Anharmonic zero-point energy of singlet PbF₂

In dimensionless normal coordinates q ∈ ℝ³, without rotational and Coriolis terms, model singlet PbF₂ by H = Σωᵢ(pᵢ² + qᵢ²)/2 + V₃ + V₄ + 0.004Σqᵢ⁶, with pᵢ = −i∂ᵢ. In cm⁻¹, ω₁ = 532 (Pb–F stretch), ω₂ = 513 (Pb–F stretch) and ω₃ = 154 (bend), and

V₃ = −18q₁³ − 4.6q₁²q₃ − 55q₁q₂² + 12q₁q₃² − 3.9q₃³,
V₄ = 0.8q₁⁴ + 5.1q₁²q₂² − 1.9q₁²q₃² + 0.89q₂⁴ − 2.8q₂²q₃² + 0.91q₃⁴.

These are the leading terms, rounded, of a fit to B3LYP/def2-TZVPP gradients, and the sextic wall is added by hand. Bound the lowest eigenvalue E. All claims are about this model, not about experiment.

Bounds, including any figure marked "at least", are rounded outwards (lower ones down, upper ones up), and the threshold for t is rounded up. Widths and percentages come from the printed numbers.

The wall is needed. Without it, the potential along q = t(1, 0, 1) is 343t² − 14.5t³ − 0.19t⁴, negative beyond t = 19.0, so a wave packet moved out there has arbitrarily low energy.

The harmonic ground state has energy 599.5, plus ¾(0.8 + 0.89 + 0.91) + ¼(5.1 − 1.9 − 2.8) = 2.05 from V₄ and 0.0225 from the wall. So E ≤ 601.5725. At second order, V₃'s mean slopes lower this by 48.5²/1064 + 8.15²/308 = 2.426, and its three-quantum states by 0.710 (0.485 from q₁q₂²). The result, 598.437, is no bound.

For polynomials Wᵢ(q), ‖(∂ᵢ + Wᵢ)ψ‖² ≥ 0 says that pᵢ² ≥ ∂ᵢWᵢ − Wᵢ². So E ≥ L if the potential plus Σωᵢ(∂ᵢWᵢ − Wᵢ²)/2 − L is a sum of squares. A semidefinite program finds W and Gram matrices of sizes 13 and 7, which are then made exact and checked. The slack is the distance from L to the best upper bound, 598.477, relative to the 3.10 by which the harmonic state lies above that.

terms in Wᵢ | coefficients | L | slack | time
linear | 7 | 442.6 | 5030% | 100 ms
linear, and qᵢ², qᵢ³ | 12 | 548.5 | 1610% | 100 ms
any quadratic (without qᵢ³) | 17 | 580.3 | 586% | 100 ms
cubic in qᵢ and one other mode | 30 | 598.00 | 15% | 100 ms
any cubic | 33 | 598.00 | 15% | 100 ms

Ritz's method gives E ≤ 599.17 with up to 2 quanta (10 states), 598.479 with up to 4 quanta (35 states) and 598.477 with up to 6 quanta (84 states). Up to 14 quanta change none of these digits.

The last certificate's largest terms are

W₁ ≈ 0.999q₁ − 0.065 − 0.035q₂² − 0.034q₁² + 0.017q₃²
W₂ ≈ q₂ − 0.071q₁q₂ − 0.003q₂q₃² + 0.002q₁²q₂ + 0.002q₂q₃
W₃ ≈ 1.003q₃ − 0.033 − 0.025q₃² + 0.017q₁q₃ − 0.008q₁²

To first order, −55q₁q₂² calls for 2·(−55)/1558 = −0.071 as the coefficient of q₁q₂ in W₂; the optimum has −0.071. The dual program is a relaxation: it minimizes the energy over moments of q that obey just these inequalities. The next table gives the fall in L when one Wᵢ alone is kept linear, and uncertified moments for linear W / cubic W / the best Ritz state.

mode | loss | ⟨q⟩ | ⟨q²⟩ | ⟨q⁴⟩
1 (532) | 41 | 0.029 / 0.091 / 0.091 | 0.625 / 0.513 / 0.512 | 24.64 / 0.62 / 0.79
2 (513) | 44 | 0 | 0.726 / 0.504 / 0.503 | 53.40 / 0.58 / 0.76
3 (154) | 2.6 | 0.064 / 0.052 / 0.052 | 0.844 / 0.502 / 0.501 | 58.16 / 0.68 / 0.75

Of the first row's slack, the second row (one-mode terms) removes 68%, and the fourth (those and pairs of modes) 99.69%. For this model of singlet PbF₂, 598.00 ≤ E ≤ 598.477, a width of 0.080% of E. The harmonic value 599.5 is too high by at least 1.0, and the second-order one is not excluded. With the wall raised from 0.004, the same methods give [598.26, 598.53] (width 0.27) at 0.012 and [598.48, 598.69] (width 0.21) at 0.04.

Gaps and ratios use the printed bounds unless stated. Intermediate decimals and uncertified values are each rounded from full precision. The final lower bound is the row 'any cubic', and needs its whole certificate, not just the terms printed.